4 + 2 unequal charges on the sphere S² with the logarithmic repulsion −ln r

6 classical particles lie on the unit sphere in ℝ³: 4 of kind A with charge q = 1 and 2 of kind B with charge q = 2. A pair at chord distance r has the energy qq′ times −ln r. Enclose the lowest total energy E₀.

Bounds are rounded outwards (lower ones down, upper ones up). Unless stated otherwise, gaps come from the printed bounds.

With t = x·y = 1 − r²/2, two unit charges have f(t) = −½ ln(2 − 2t). The zonal polynomials of S² are P₁ = t, P₂ = (3t² − 1)/2, P₃ = (5t³ − 3t)/2, P₄ = (35t⁴ − 30t² + 3)/8, … By the addition theorem, Σ_ij z_i z_j P_k(t_ij) ≥ 0 for any weights z.

First take z = q. Then any h = Σ c_k P_k ≤ f with c₁, c₂, … ≥ 0 gives E₀ ≥ [64c₀ − 12h(1)]/2, as Σq = 8 and Σq² = 12. That is the Delsarte–Yudin problem for M = 16/3 ≈ 5.333 equal particles. If their low multipoles vanished, a particle's partners would have Σ t^j = M⟨t^j⟩ − 1, with the uniform average ⟨t^j⟩, that is −1, 0.7778, −1, … The best h of degree m touches f at the nodes t of their Gauss or Radau rule, with weights w, and proves 6 Σ w f. The table uses the unrounded t and w.
m | t (w) | f(t) | lower bound
1 | −3/13 (4.33) | −0.4504 | −11.711
2 | −1 (0.76), −1/15 (3.57) | −0.6931, −0.3788 | −11.287

A single h touches f at the same t for all pairs, whatever their charges. Instead give pairs of the kinds a and b their own h_ab = c_ab + Σ G_k[a, b] P_k ≤ f. If the matrices G_k are positive semidefinite, each multipole term T_k = ½ Σ_ij q_i q_j G_k[a_i, a_j] P_k(t_ij) is nonnegative, and E is a constant plus Σ_pairs qq′(f − h_ab) + Σ T_k. A certificate of degree 2, checked in interval arithmetic, is
h_AA = −0.28361 + 0.5487 P₁ + 0.1391 P₂
h_AB = −0.30219 + 0.4815 P₁ + 0.0905 P₂
h_BB = −0.33064 + 0.4226 P₁ + 0.059 P₂
The G_k pass an exact positivity test, with determinants 3.8×10⁻⁵, 1.7×10⁻⁵. The constant is qq′c_ab for each pair, less ½q² Σ_k G_k[a, a] for each particle:
E₀ ≥ 6 × (−0.28361) + 16 × (−0.30219) + 4 × (−0.33064) − 2 × 0.6878 − 4 × 0.4816 = −11.16126.

Semidefinite programs give the best certificates. The middle columns are the dual optimum's nearest shell with at least 0.05 partners, as t (partners), and are uncertified.
degree | A around A | A around B | B around B | lower bound | seconds
1 | −0.061 (3) | −0.238 (4) | −0.445 (1) | −11.634 | 0.1
2 | 0.218 (2.3) | −0.101 (3.44) | −0.482 (1) | −11.1605 | 0.2
3 | 0.223 (2.28) | −0.088 (3.27) | −0.413 (1) | −11.1393 | 0.2
6 | 0.218 (2.24) | −0.088 (3.34) | −0.37 (0.88) | −11.1366 | 0.3
12 | 0.221 (2.25) | −0.088 (3.3) | −0.373 (0.91) | −11.1362 | 0.6

The best of 800 numerical descents (point group C2v) has its nearest pairs in these ranges (up to four in a row).
pairs | t (partners) | energy of all such pairs
A around A | 0.33 (0.5), 0.15 (2), −0.93 (0.5) | −1.8866
A around B | −0.004 (1), −0.11 (2), −0.95 (1) | −7.2881
B around B | −0.32 (1) | −1.9449
So −11.1362 ≤ E₀ ≤ −11.1196. Relative to the correlation energy (the 6.098 saved over random positions), the gap is 2.7% with a single h of degree 2, and with matrices 8.4% at degree 1, 0.67% at 2, 0.32% at 3, 0.28% at 6 and 0.27% at 12.

From unrounded values, the last gap comes from T₂ (30%), T₄ (28%), f − h on AA pairs (15%), f − h on AB pairs (15%) and other terms, each no larger (12% in all). In the degree-12 certificate, the top eigenvectors of G₁, G₂, …, times the charges, weight a B 1.72, 1.13, 0.18 times as much as an A, against the charge ratio 2.